Band bottom of a tetragonal array of quantum dots with space group P4₂/mbc

A particle in the infinite continuum has H = −∇²/(4π²) + V. The cell is spanned by perpendicular vectors of lengths 1, 1 and 0.8. With centres in fractional coordinates, V = −0.8 in balls of radius 0.16 centred at (0.1, 3/4, 1/2), (1/4, 0.1, 0), (1/4, 0.6, 0), (0.4, 1/4, 1/2), (0.6, 3/4, 1/2), (3/4, 0.4, 0), (3/4, 0.9, 0) and (0.9, 1/4, 1/2); and V = 0 elsewhere. Bound its least energy E₀.

Bounds are rounded outwards (lower ones down, upper ones up), and each term in a sum's upper bound is rounded up. Percentage widths come from the printed numbers.

The balls fill f = 8×(4π/3)×0.16³/0.8 ≈ 0.17157 of the cell. So ⟨V⟩ ≈ −0.13726, its variance is σ² ≈ 0.09097, and −0.8 ≤ E₀ ≤ −0.1372. Wave vectors are listed in the reciprocal basis, so exp(2πi G·r) is periodic for integers G = (h, j, l), and |G|² = h² + j² + 1.5625l². The ground state is periodic, and every wave but the constant has kinetic energy t = |G|² ≥ 1. Temple's bound is ⟨V⟩ − σ²/(1 − 0.8 − ⟨V⟩) ≥ −0.407. Capping all those t at 1 lowers H to 1 + V minus the projector on the constant. So E is a lower bound if 1 + V − E is positive, with harmonic mean at least 1. At E = −0.2838 that mean is 1/(0.17157/0.4838 + 0.82843/1.2838) ≈ 1.00007.

The Fourier coefficients are V(G) = V f F S, where F = 3(sin x − x cos x)/x³ at x = 2π|G| × radius, and S is the mean of exp(−2πi G·r) over the centres. Let w sum |V(G)|² over a set of equivalent G, so that by Parseval the w total σ². Among the first shells, it vanishes for (1, 0, 0), (0, 0, 1), (1, 1, 0), (1, 0, 1) and (1, 1, 1). Off the constant, H ≥ t − 0.8, so by the Schur complement any E below 0.2 with Σ w/(t − 0.8 − E) ≤ ⟨V⟩ − E is a lower bound. Try E = −0.1551, with F and w calculated from unrounded values:

G | count | t | x | F | S | w | w/(t − 0.6449) ≤
(2, 0, 0) | 4 | 4 | 2.01 | 0.650 | −0.345 | 0.00380 | 0.00114
(2, 1, 0) | 8 | 5 | 2.25 | 0.578 | 0.476 | 0.01138 | 0.00262
(2, 0, 1) | 8 | 5.5625 | 2.37 | 0.540 | −0.655 | 0.01880 | 0.00383

The remaining 0.0570, or 63% of σ², has t ≥ 6.25 and adds at most 0.01017. The total, 0.01776, is under ⟨V⟩ − E ≥ 0.01784, so E₀ ≥ −0.1551, which beats −0.2838.

In real space, cut out a ball of radius 0.226 around each dot, with a free (Neumann) wall, which can only lower the energy. These don't overlap, and H ≥ 0 between them. At E = −0.2948 the radial solution sin(qr)/r has q ≈ 4.466, no node, and u′/u ≈ −1.1018 at r = 0.16. The outer solution, with decay rate 3.4115 and no slope at the wall, has the lower value −1.1022 there. Joined, they make a positive u with Hu ≥ Eu, so E₀ ≥ −0.2948, which is no better than −0.1551.

Now keep all waves below t = Λ, and write [g] for a function's matrix in them. Schur's bound subtracts ([V²] − [V]²)/(Λ − 0.8 − E) from [V]. Capping the kinetic energy at Λ replaces [V] by [1/(Λ + V − E)]⁻¹ − Λ + E, since a positive g is at least [1/g]⁻¹. Either way, E is a lower bound if t plus that matrix has no eigenvalue below E.

waves | Λ | Ritz (upper) | Schur | capped | width/(⟨V⟩ − E₀) | time
1 | 1 | −0.13 | −0.32 | −0.29 | 1294% | 4 ms
19 | 3.56 | −0.137 | −0.169 | −0.167 | 243% | 5 ms
47 | 6.25 | −0.144 | −0.156 | −0.155 | 89% | 8 ms
153 | 13 | −0.1490 | −0.1515 | −0.1514 | 19% | 33 ms
395 | 24.25 | −0.1493 | −0.1505 | −0.1504 | 8.9% | 0.2 s
1011 | 45 | −0.14962 | −0.14999 | −0.14998 | 2.9% | 2.2 s

So −0.14998 ≤ E₀ ≤ −0.14962. The table's percentages take ⟨V⟩ − E₀ as 0.01236. From 153 waves on, the width falls about as Λ^−1.5. The Ritz state has kinetic energy 0.013, and 20% of its weight in the balls, which fill 17%.

Second-order perturbation theory has Σw/t ≈ 0.00095 + 0.00228 + 0.00338, plus at most 0.00912. Its energy, in [−0.1530, −0.1438], isn't placed on either side of E₀ by these bounds.

At other strengths:

V scaled by | ⟨V⟩ | capped, one wave | E₀ from 395 waves
−1 | 0.1373 | 0.0797 | [0.12589, 0.12677]
0.25 | −0.0343 | −0.0409 | [−0.03510, −0.03503]
1 | −0.1373 | −0.2838 | [−0.1504, −0.1493]
4 | −0.5490 | −2.4263 | [−0.810, −0.789]